A quantum dot of 15 unit cubes in two layers

Layer 1:
· A B · ·
· C D · ·
E F · · ·
· · · · ·

Layer 2:
· G H · ·
· I J K L
· M N · ·
· · O · ·

Layers are stacked along z, with x to the right and y up the page. Bound the lowest eigenvalue λ of the continuum −∇² in the union of A to O, with ψ = 0 on its surface. Then bound the probabilities of some well-occupied cubes.

Bounds, including those on probabilities, are rounded outwards (lower ones down, upper ones up). Gaps and the probabilities' ranges come from the printed bounds.

Enlarging the dot lowers λ, so the enclosing 5×4×2 box gives λ ≥ π²(1/25 + 1/16 + 1/4) ≥ 3.479. The ball of the same volume 15, with a radius just under 1.5300, lies lower too (Faber–Krahn), so λ ≥ π²/1.5300² ≥ 4.216. Along a wall-to-wall chord of length ℓ, the kinetic energy is at least π²/ℓ² per unit probability. Summed over the axis-parallel chords through a point, 1/ℓ² is 1/16 + 1/16 + 1/4 = 3/8 in J; 1/16 + 1/9 + 1/4 = 61/144 in I; 1/16 + 1/4 + 1/4 = 9/16 in H; 1/9 + 1/4 + 1/4 = 11/18 in A, C, F, G and M; 1/4 + 1/4 + 1/4 = 3/4 in B and D; 1/16 + 1/4 + 1 = 21/16 in N; and no less in E, K, L and O. So λ ≥ 3π²/8 ≥ 3.701.

A plane section, which costs at least its own lowest level (certified separately), can replace two of the chords. Each cube then pays for its section and for the chord normal to it.

normal | sections and their lower bounds | a cheapest cube | λ ≥
x | ACFGIM 3.56; BDHJNO 4.69; E, K, L 19.73 | I: 3.56 + π²/16 | 4.17
y | CDIJKL 4.69; ABGH 4.93; EFMN 8.58; O 19.73 | J: 4.69 + π²/16 | 5.30
z | GHIJKLMNO 3.20; ABCDEF 4.66 | G: 3.20 + π²/4 | 5.66

The inscribed 2×2×2 box ABCDGHIJ gives λ ≤ 3π²/4 ≤ 7.403. A better trial state mixes the normalized ground states of three boxes, each extended by zero: u₁ on ABCDGHIJ (2×2×2, level 7.403), u₂ on ACFGIM (1×3×2, level 13.44) and u₃ on GHIJMN (2×3×1, level 13.44). Where they overlap, (∫uᵢuⱼ, ∫∇uᵢ·∇uⱼ) is (0.486, 2.94) for u₁u₂ and u₁u₃; (0.360, 2.18) for u₂u₃. These are rounded to the safe side, and ψ = 10u₁ + u₂ + u₃ has ∫ψ² ≥ 122.16 and ∫|∇ψ|² ≤ 889.14, so λ ≤ 7.279.

Hersch's method gives each shared face its own number p, and adds p∫ψ² over that face to the energy on one side and −p∫ψ² on the other, which changes nothing in total. Each cube then separates into intervals with these Robin coefficients at their ends (∞ at walls), and λ is at least the lowest cube's level. The table gives each interval's two coefficients and its ground state, with rounded constants and coordinates measured within the cube, and adds up the exact levels, each rounded down.

cube | x ends: ground state | y | z | level ≥
A | (∞, −0.1): sin(1.50x) | (−0.2, ∞): sin(1.43(1−y)) | (∞, −0.1): sin(1.50z) | 2.26 + 2.05 + 2.26 = 6.57
B | (0.1, ∞): sin(1.63(1−x)) | (−0.5, ∞): sin(1.17(1−y)) | (∞, 0): sin(πz/2) | 2.66 + 1.35 + 2.46 = 6.47
C | (∞, 0.3): sin(1.74x) | (1.4, 0.2): cos(1.09y − 0.91) | (∞, −0.1): sin(1.50z) | 3.03 + 1.18 + 2.26 = 6.47
D | (−0.3, ∞): sin(1.35(1−x)) | (∞, 0.5): sin(1.84y) | (∞, −0.5): sin(1.17z) | 1.82 + 3.37 + 1.35 = 6.54
E | (∞, −3.6): sinh(3.59x) | (∞, ∞): sin(πy) | (∞, ∞): sin(πz) | −12.93 + 9.86 + 9.86 = 6.79
F | (3.6, ∞): sin(2.53(1−x)) | (∞, −1.4): sinh(1.14y) | (∞, −0.4): sin(1.26z) | 6.39 − 1.31 + 1.59 = 6.67
G | (∞, −0.1): sin(1.50x) | (−0.4, ∞): sin(1.26(1−y)) | (0.1, ∞): sin(1.63(1−z)) | 2.26 + 1.59 + 2.66 = 6.51
H | (0.1, ∞): sin(1.63(1−x)) | (−0.5, ∞): sin(1.17(1−y)) | (0, ∞): cos(πz/2) | 2.66 + 1.35 + 2.46 = 6.47
I | (∞, 0.1): sin(1.63x) | (1.1, 0.4): cos(1.12y − 0.78) | (0.1, ∞): sin(1.63(1−z)) | 2.66 + 1.25 + 2.66 = 6.57
J | (−0.1, 3.6): sin(1.17(1−x) + 0.31) | (2, 0.5): cos(1.34y − 0.98) | (0.5, ∞): sin(1.84(1−z)) | 1.37 + 1.79 + 3.37 = 6.53
K | (−3.6, 3.6): exp(−3.6x) | (∞, ∞): sin(πy) | (∞, ∞): sin(πz) | −12.96 + 9.86 + 9.86 = 6.76
L | (−3.6, ∞): sinh(3.59(1−x)) | (∞, ∞): sin(πy) | (∞, ∞): sin(πz) | −12.93 + 9.86 + 9.86 = 6.79
M | (∞, 0.7): sin(1.92x) | (∞, −1.1): sinh(0.553y) | (0.4, ∞): sin(1.79(1−z)) | 3.68 − 0.31 + 3.20 = 6.57
N | (−0.7, ∞): sin(0.921(1−x)) | (3.6, −2): sinh(1.98y + 0.62) | (∞, ∞): sin(πz) | 0.84 − 3.92 + 9.86 = 6.78
O | (∞, ∞): sin(πx) | (∞, −3.6): sinh(3.59y) | (∞, ∞): sin(πz) | 9.86 − 12.93 + 9.86 = 6.79

Hence λ ≥ 6.47, set by B, C and H, which beats the planes' 5.66. Subdividing tightens this. Each row below uses the optimal p on its grid for the lower bound, and Rayleigh–Ritz with piecewise triquadratic functions for the upper one. Graded parts grow as 1:3:5 from both ends.

parts per side | numbers p | functions | lower | upper | gap/upper | time
1 | 21 | 45 | 6.54 | 6.99 | 6.4% | 9 ms
2 equal | 264 | 619 | 6.67 | 6.89 | 3.2% | 40 ms
4 equal | 2496 | 6231 | 6.76 | 6.87 | 1.6% | 0.4 s
4 graded | 2496 | 6231 | 6.788 | 6.857 | 1.0% | 0.4 s
6 graded | 8856 | 22595 | 6.817 | 6.853 | 0.53% | 6.5 s

Add a potential ±v where the ground state has probability P. As a trial state it gives λ(±v) ≤ λ ± vP, so with λ ≤ 6.853, Hersch's lower bounds on λ(+v) and λ(−v) confine P.

place | v | λ(+v) ≥ | λ(−v) ≥ | proved range of P | best trial state
I | 2 | 7.083 | 6.413 | 11.5% to 22.0% | 16.5%
J | 2 | 7.083 | 6.403 | 11.5% to 22.5% | 16.3%
C | 2 | 7.042 | 6.463 | 9.4% to 19.5% | 14.2%